Temple and Schur bounds for Mn₃Fe as a cubane

Sites 1, 2, 3 are Mn³⁺ (s = 2); site 4 is Fe³⁺ (s = 5/2). H = Σ J Sᵢ·Sⱼ over 6 bonds (model values, cm⁻¹):
J = 12 on 2–4
J = 10 on 3–4
J = −9 on 1–3
J = 8 on 1–4
J = −8 on 1–2, 2–3
Bound E(S), the lowest energy of total spin S, and find the ground state's spin.

Bounds are rounded outwards (lower ones down, upper ones up), and the squared elements w and the terms of Schur's sum are rounded up. Errors and differences come from the printed numbers.

With S(…) summing spins, H is H₀ = −9 S₁·S₃ − 8 S(1,3)·S₂ + 10 S(1,2,3)·S₄ plus V = −2 S₁·S₄ + 2 S₂·S₄. If S(1,3) and S(1,2,3) have spins a and b, H₀ has Kambe's levels ε = −0.5 a(a+1) − 9 b(b+1) + 5 S(S+1) + 34.25. Piece by piece,
  −2 S₁·S₄ ≥ −2×2×(5/2) = −10
  2 S₂·S₄ ≥ −2×2×(5/2 + 1) = −14
So V ≥ −10 − 14 = −24.

By Weyl, a sector's nth level is at least its nth ε − 24; ρ is this bound for n = 2. Its first Kambe state has ⟨H⟩ = η ≥ E, where each bond of V adds J × projection factors × the dot product of the groups it joins. V's squared elements w to other states follow from 6j symbols, and only nonzero ones are listed. Temple gives E ≥ η − Σw/(ρ − η) if η < ρ. The Schur complement gives E ≥ L if L < ρ and Σ w/(ε − 24 − L) ≤ η − L.

S = 7/2, 18 multiplets: (a, b) = (4, 6) at ε = −275, (4, 5) at −167, (3, 5) at −163, (4, 4) at −77, …
  η = −275 − 2×(1/3)×(−35/2) + 2×(1/3)×(−35/2) = −275, and ρ = −191.
  To (4, 5) at −167: w = (−2 − 2×2)²×455/792 < 20.69
  To (3, 5) at −163: w = 2²×455/264 < 6.894
  Temple: E ≥ −275 − 27.584/84 ≥ −275.329.
  Schur: L = −275.324 works, as 20.69/84.324 + 6.894/88.324 ≤ 0.2454 + 0.0781 = 0.3235 ≤ 0.324.

S = 9/2, 15 multiplets: (a, b) = (4, 6) at ε = −230, (4, 5) at −122, (3, 5) at −118, (4, 4) at −32, …
  η = −230 − 2×(1/3)×(−13) + 2×(1/3)×(−13) = −230, and ρ = −146.
  To (4, 5) at −122: w = (−2 − 2×2)²×112/99 < 40.73
  To (3, 5) at −118: w = 2²×112/33 < 13.58
  Temple: E ≥ −230 − 54.31/84 ≥ −230.647.
  Schur: L = −230.635 works, as 40.73/84.635 + 13.58/88.635 ≤ 0.4813 + 0.1533 = 0.6346 ≤ 0.635.

Diagonalization certifies −275.25345 ≤ E(7/2) ≤ −275.25344. Errors from that upper end, relative to η − E ≈ −275 + 275.25344 = 0.25344, with Schur and Ritz keeping the lowest Kambe states exactly:
  Weyl: ≥ −299 (9370%)
  Temple: ≥ −275.329 (30%)
  1 state: ≥ −275.324 (28%), ≤ −275 (100%)
  2 states: ≥ −275.270 (6.5%), ≤ −275.187 (26%)
  3 states: ≥ −275.25358 (0.055%), ≤ −275.2524 (0.41%)
  5 states: ≥ −275.25345 (<0.01%), ≤ −275.25337 (0.028%)

For other spins Weyl gives E(5/2) ≥ −226 from (4, 5), E(11/2) ≥ −199 from (4, 6), E(3/2) ≥ −161 from (4, 4), and no less for the rest. So S = 7/2 is lowest, by between −230.635 + 275.25344 = 44.61844 and −230 + 275.25345 = 45.25345 cm⁻¹.